Young-diagram inequalities for the SU(3) orthogonal-dimer chain

For each n ∈ ℤ, the sites aₙ, bₙ, cₙ and dₙ have three states (colours), P swaps two sites, and

H = Σₙ [P(aₙ, bₙ) + P(aₙ, cₙ) + P(bₙ, dₙ) + P(cₙ, dₙ) + P(bₙ, cₙ) + P(dₙ, aₙ₊₁)].

Bound the ground-state energy per cell, e, in exact rationals.

Bounds and percentage ranges are rounded outwards (lower ends down, upper ends up), but values after ≈ are rounded to the nearest. The gap and percentages come from the printed bounds.

Averaged over n, let x = ⟨P(aₙ, bₙ) + P(aₙ, cₙ) + P(bₙ, dₙ) + P(cₙ, dₙ)⟩/4, y = ⟨P(bₙ, cₙ)⟩ and z = ⟨P(dₙ, aₙ₊₁)⟩, so that e = 4x + y + z. A block here is two groups of sites, with one coupling inside each and one between them. The sum P(A) of all swaps in a group equals Σ(column − row) over the boxes of its Young diagram, which has at most three rows and is written by row lengths. The swaps across are P(A; B) = P(A ∪ B) − P(A) − P(B), and α⊗β → γ gives the diagrams of A, B and A ∪ B. A block's lowest level, averaged over its images under the lattice's symmetries, is a linear inequality on the means, and a linear program combines these.

Single bonds give x ≥ −1, y ≥ −1 and z ≥ −1, so e ≥ −4 − 1 − 1 = −6. Such blocks of three gain nothing in x, y and z alone.

Blocks of four sites:
- P(a₁, d₁; b₁, c₁) is least for [11]⊗[2] → [211], at −2 + 1 − 1 = −2, tied with [2]⊗[11] → [211] and [2]⊗[2] → [22], so x ≥ −1/2 (the last optimum had −1).
Then e = 4x + y + z ≥ −2 − 1 − 1 = −4. An optimal point is x = −1/2, y = −1, z = −1. Such blocks of five or six gain nothing in x, y and z alone.

Bring in the uncoupled p = ⟨P(bₙ, aₙ₊₁) + P(cₙ, aₙ₊₁) + P(dₙ, bₙ₊₁) + P(dₙ, cₙ₊₁)⟩/4, which must cancel in the end:
- P(b₁, c₁, d₁, a₂) is least in [211], at −1 − 2 + 1 = −2, so 2x + y + z + 2p ≥ −2.
- 2P(c₁, a₂; d₁) − P(c₁, a₂) is least for [11]⊗[1] → [111], at 2(−3 + 1) − (−1) = −3, tied with [2]⊗[1] → [21], so 2x + 2z − p ≥ −3.
Then e = (14/5)x + (1/5)(2x + y + z + 2p) + (2/5)(2x + 2z − p) + (4/5)y ≥ −7/5 − 2/5 − 6/5 − 4/5 = −19/5 = −3.8. An optimal point is x = −1/2, y = −1, z = −4/5, p = 2/5.

Bring in the uncoupled q = ⟨P(aₙ, dₙ)⟩, which must cancel in the end:
- 3P(b₁, c₁, d₁; a₁, a₂) + 5P(b₁, c₁, d₁) is least for [111]⊗[11] → [221], at 3(−2 + 3 + 1) + 5×(−3) = −9, tied with [111]⊗[2] → [311] and [21]⊗[2] → [221], so 16x + 5y + 3z + 6p + 3q ≥ −9.
- −2P(b₁, c₁; a₂) + P(b₁, c₁) is least for [11]⊗[1] → [21], at −2(0 + 1) + (−1) = −3, tied with [2]⊗[1] → [3], so y − 4p ≥ −3.
- P(a₁, d₁) is ±1, so q ≤ 1.
Then e = (48/55)x + (9/55)(16x + 5y + 3z + 6p + 3q) + (14/55)(2x + 2z − p) + (2/11)(y − 4p) − (27/55)q ≥ −24/55 − 81/55 − 42/55 − 6/11 − 27/55 = −204/55 ≈ −3.7091. An optimal point is x = −1/2, y = −53/55, z = −41/55, p = 28/55, q = 1.

All two-group blocks of up to six among seven consecutive sites (ordered a₁, b₁, c₁, d₁, a₂, …), with 11 unknowns, stay at −204/55. The uncoupled p and q were picked with hindsight, by trying subsets of the means in this program's certificate.

From above, take products of antisymmetrized blocks. A swap is −1 inside one, and between blocks its mean is the chance of equal colours. Periods of 1, 2 and 3 cells were searched.
- Single sites, repeated every two cells: give colour 1 to a₁, d₁, b₂, colour 2 to b₁, a₂, d₂ and colour 3 to c₁, c₂. Then x = 0, y = 0 and z = 0, so e ≤ 0.
- Pairs, repeated every three cells: antisymmetrize b₁c₁ in colours {1, 2}, a₂b₂ in colours {1, 2}, c₂d₂ in colours {1, 3}, a₃b₃ in colours {2, 3} and c₃d₃ in colours {1, 2}; give colour 3 to a₁, d₁. Then x = (4×0 − 4×1 + 4×1/4)/12 = −1/4, y = (−1 + 2×1/4)/3 = −1/6 and z = (2×0 + 1/4)/3 = 1/12, so e ≤ −13/12 ≈ −1.0833.
- Up to three sites, repeated every two cells: antisymmetrize a₁b₁c₁ in a singlet, d₁a₂ in colours {1, 2} and b₂c₂d₂ in a singlet. Then x = (−4×1 + 4×1/3)/8 = −1/3, y = −1 and z = (−1 + 1/3)/2 = −1/3, so e ≤ −8/3 ≈ −2.6667.

Numerically, weighted clusters of 9 sites certify e ≥ −3.379 (0.4 s for the best cluster tried), and a matrix-product state of bond dimension 32 certifies e ≤ −3.257 (5 s). The gap between the rational bounds −204/55 and −8/3 is 1.04, about 20% of the best upper bound's depth below the infinite-temperature energy of 2. By the numerical bounds, the rational lower bound's own error is 31 to 44% of that gap.

The matrix-product state has x = −0.459, y = −1.000, z = −0.421, p = 0.444 and q = 0.907 (uncertified). Its excess over −204/55, which includes its own error, is the sum of each inequality's slack times its multiplier:

inequality | slack | multiplier | product
x ≥ −1/2 | 0.041 | 48/55 | 0.036
16x + 5y + 3z + 6p + 3q ≥ −9 | 0.778 | 9/55 | 0.127
2x + 2z − p ≥ −3 | 0.796 | 14/55 | 0.203
y − 4p ≥ −3 | 0.224 | 2/11 | 0.041
q ≤ 1 | 0.093 | 27/55 | 0.046

These products, from the rounded means, add up to 0.453.